A ring of 18 squares around 1/3 of a flux quantum

· A B C D ·
E F ○ G H I
J K L M N ·
· O P Q R ·

A flux f = 1/3 threads the hole ○, and the lettered unit squares are field-free, with Neumann walls. Bound the lowest eigenvalue λ₁ of the continuum magnetic Laplacian.

Bounds, including those on the difference between two levels, are rounded outwards (lower ones down, upper ones up). Gaps and that difference come from the printed bounds.

For an upper bound, let ψ have constant modulus, and let its phase change only across the strips from the hole to the outside: B of length 1; EF and LP of length 2; GHI of length 3. They add like resistors, to Σ1/length = 7/3, so λ₁ ≤ (2π/3)²/(18×7/3) ≤ 0.105.

From below, split ψ into its means on the squares and a remainder, which costs at least π². That gives 1/λ₁ ≤ 1/a + 1/π², where a is the lowest level of the squares' graph Laplacian, with the phase 2π/3 on KL and OP. Less 0.0355, that matrix has these Gaussian pivots:

square | neighbours | diagonal | pivot
A | B F | 1.9645 | 1.964
B | A C | 1.9645 | 1.455
C | B D G | 2.9645 | 2.277
D | C H | 1.9645 | 1.525
E | F J | 1.9645 | 1.964
F | A E K | 2.9645 | 1.699
G | C H M | 2.9645 | 2.376
H | D G I N | 3.9645 | 2.592
I | H | 0.9645 | 0.579
J | E K | 1.9645 | 1.299
K | F J L O | 3.9645 | 2.045
L | K M P | 2.9645 | 2.475
M | G L N Q | 3.9645 | 2.962
N | H M R | 2.9645 | 1.695
O | K P | 1.9645 | 1.363
P | L O Q | 2.9645 | 1.392
Q | M P R | 2.9645 | 1.404
R | N Q | 1.9645 | 0.00041

All 18 are positive, so a > 0.0355 and λ₁ ≥ 0.0353. On Crouzeix–Raviart triangles of diameter h:

h | edges | Liu's bound | linear Ritz | gap/Ritz | time
1 | 120 | 0.0393 | 0.0513 | 23% | 20 ms
1/2 | 456 | 0.0423 | 0.0472 | 10% | 40 ms
1/4 | 1776 | 0.0437 | 0.0457 | 4.4% | 80 ms
1/8 | 7008 | 0.04426 | 0.04502 | 1.7% | 0.4 s

Given Liu's bound on a higher level, Lehmann–Goerisch with quartic elements encloses two.

f | graph bound | given | λ₁ | λ₂ | strips' bound
1/12 | 0.00240 | λ₃ ≥ 0.548 | 0.003022 to 0.003023 | 0.3139 to 0.3140 | π²/1512 ≤ 0.00653
1/6 | 0.00952 | λ₃ ≥ 0.582 | 0.01194 to 0.01195 | 0.2835 to 0.2836 | π²/378 ≤ 0.0262
1/4 | 0.0208 | λ₃ ≥ 0.626 | 0.02623 to 0.02624 | 0.2462 to 0.2463 | π²/168 ≤ 0.0588
1/3 | 0.0353 | λ₃ ≥ 0.671 | 0.04463 to 0.04464 | 0.2090 to 0.2092 | 2π²/189 ≤ 0.105
5/12 | 0.0501 | λ₃ ≥ 0.711 | 0.06367 to 0.06368 | 0.1780 to 0.1781 | 25π²/1512 ≤ 0.164
1/2 | 0.0574 | λ₃ ≥ 0.73 | 0.07340 to 0.07341 | 0.1642 to 0.1643 | π²/42 ≤ 0.235

At f = 1/2 they avoid crossing by 0.0907 to 0.0909, and the lower quartic state has these probabilities, in percent and uncertified:

  · 0.3 0.7 3.7 5.9   ·
3.1 2.2   ○ 5.8 7.2 8.1
4.3 4.9 6.6 7.6 8.3   ·
  · 6.5 7.4 8.4 9.0   ·